Bounds from concavity in the t–J–V model on a chain with four-rings, 8-rings and six sites per cell at n = 3/4

Spin-½ electrons move on an infinite one-dimensional lattice with sites A, B, C, D, E and F in each cell, and the operators c are projected so that no site is doubly occupied. Each cell's bonds, with the far end's cell offset in brackets, are of four types:
  α: A–D, A–E, C–D, C–E
  β: B–F
  γ: D–F, E–B(1)
  δ: D–E(1)
Coordination numbers are 2 for A, B, C and F, and 4 for D and E.

  H = Σ_bonds [−t T_ij + V n_i n_j + J(S_i·S_j − (1/4) n_i n_j)],

with T_ij = Σ_σ (c†_iσ c_jσ + h.c.), n_i = n_i↑ + n_i↓ and S_i the spin at i. Here t = 1, V = 2 and J = 0.4. There are n = 3/4 electrons per site, or 9/2 per cell, and e is the ground-state energy per site. What do energy bounds at other values of V prove about w = ⟨∂H/∂V⟩ per site, in any ground state at V = 2?

Bounds on e and w are rounded outwards (lower ones down, upper ones up). Gaps come from the printed numbers.

Here w = (2/3)⟨n_i n_j on α bonds⟩ + (1/6)⟨n_i n_j on β bonds⟩ + (1/3)⟨n_i n_j on γ bonds⟩ + (1/6)⟨n_i n_j on δ bonds⟩, averaged over equivalent terms. The ground state at V = 2 is a trial state at any other V, so e(V) ≤ e(2) + (V − 2)w. A lower bound at a larger V therefore limits w from below, and one at a smaller V from above.

Lower bounds come from Anderson's argument. In a symmetry-averaged state equivalent terms have equal means, so one cell of H − μ Σ n_i has the same mean as any cluster operator h with the same total coefficient for each type of term. That mean is at least the lowest level of h over all particle numbers. The equivalent sites are A ~ C, B ~ F and D ~ E. The coefficients are optimized on the sites A0 B0 D0 F0 E1, and then on D0 A1 B1 C1 D1 E1 F1 B2 E2 F2, there with T_ij and S_i·S_j allowed on further pairs, in 4 s a point. Sites are named by position, so B1 is site B of cell 1. Upper bounds are from matrix-product states of bond dimension up to 56. The gap between the two is given relative to the energy that the upper bound gains over uncorrelated sites, filled at random.

At V = 2, with sites numbered from 1 as listed, the coefficients on five sites, at μ = 6.03, round to
  h = −4 T_13 − T_24 − 2 T_34 − T_35 + 1.6 S_1·S_3 + 0.4 S_2·S_4 + 0.8 S_3·S_4 + 0.4 S_3·S_5 + 7.6 n_1 n_3 + 1.9 n_2 n_4 + 3.8 n_3 n_4 + 1.9 n_3 n_5 − 12.06 n_1 − 2.18 n_2 − 9.88 n_4 − 12.06 n_3.
With 0, 1, 2, … electrons the lowest levels are about 0.00, −16.41, −25.19, −25.666, −25.665, −22.58. The proved minimum gives e ≥ [−25.6656 + 6.03 × 4.5]/6 ≥ 0.244.

At V = 4, the coefficients on five sites, at μ = 11.46, round to
  h = −4 T_13 − T_24 − 2 T_34 − T_35 + 1.6 S_1·S_3 + 0.4 S_2·S_4 + 0.8 S_3·S_4 + 0.4 S_3·S_5 + 15.6 n_1 n_3 + 3.9 n_2 n_4 + 7.8 n_3 n_4 + 3.9 n_3 n_5 − 22.92 n_1 − 4.18 n_2 − 18.74 n_4 − 23.11 n_3 + 0.19 n_5.
The levels are about 0.00, −27.28, −43.83, −44.376, −44.375, −39.16. The proved minimum gives e ≥ [−44.3762 + 11.46 × 4.5]/6 ≥ 1.198. A separate certificate, not shown, has less rounded coefficients, and its own minimum over all particle numbers gives 1.199.

The table's other lower bounds, including all those on 10 sites, come from separate certificates that are not shown. Unless stated otherwise, what follows uses the better lower bound in each row.
V | lower bound, 5 sites | lower bound, 10 sites | upper bound | uncorrelated sites | gap
0 | −0.851 | −0.705 | – | – | –
0.5 | −0.555 | −0.397 | – | – | –
1 | −0.276 | −0.116 | −0.075 | 0.675 | 5.5%
1.5 | −0.010 | 0.145 | – | – | –
2 | 0.244 | 0.394 | 0.433 | 1.425 | 3.9%
3 | 0.732 | 0.865 | – | – | –
4 | 1.199 | 1.315 | 1.346 | 2.925 | 2.0%
6 | 2.097 | 2.189 | – | – | –
8 | 2.969 | 3.045 | – | – | –

The chords from V = 2 are:
  to 0: w ≤ (0.433 + 0.705)/2 ≤ 0.569
  to 0.5: w ≤ (0.433 + 0.397)/1.5 ≤ 0.554
  to 1: w ≤ (0.433 + 0.116) ≤ 0.549
  to 1.5: w ≤ (0.433 − 0.145)/0.5 ≤ 0.576
  to 3: w ≥ (0.865 − 0.433) ≥ 0.432
  to 4: w ≥ (1.315 − 0.433)/2 ≥ 0.441
  to 6: w ≥ (2.189 − 0.433)/4 ≥ 0.439
  to 8: w ≥ (3.045 − 0.433)/6 ≥ 0.435
So 0.441 ≤ w ≤ 0.549, from V = 4 and 1. The trial state has 0.481 (uncertified). With five sites the range is 0.422 to 0.642. The short chord to 3 is not the best, and over so small a step the gap 0.039 amounts to 0.039 in w.

At V = 1 the best chords go to 3 and 0: w ≥ (0.865 + 0.075)/2 ≥ 0.470 and w ≤ (−0.075 + 0.705) ≤ 0.630, against 0.542 in the trial state.
At V = 4 the best chords go to 8 and 2: w ≥ (3.045 − 1.346)/4 ≥ 0.424 and w ≤ (1.346 − 0.394)/2 ≤ 0.476, against 0.440 in the trial state.
These two ranges overlap, so they do not prove that w changes at all. Concavity also fills in the table: e(2.5) is at least the average of 0.394 and 0.865, so at least 0.629, and at most 0.433 + 0.5 × (0.549) ≤ 0.708.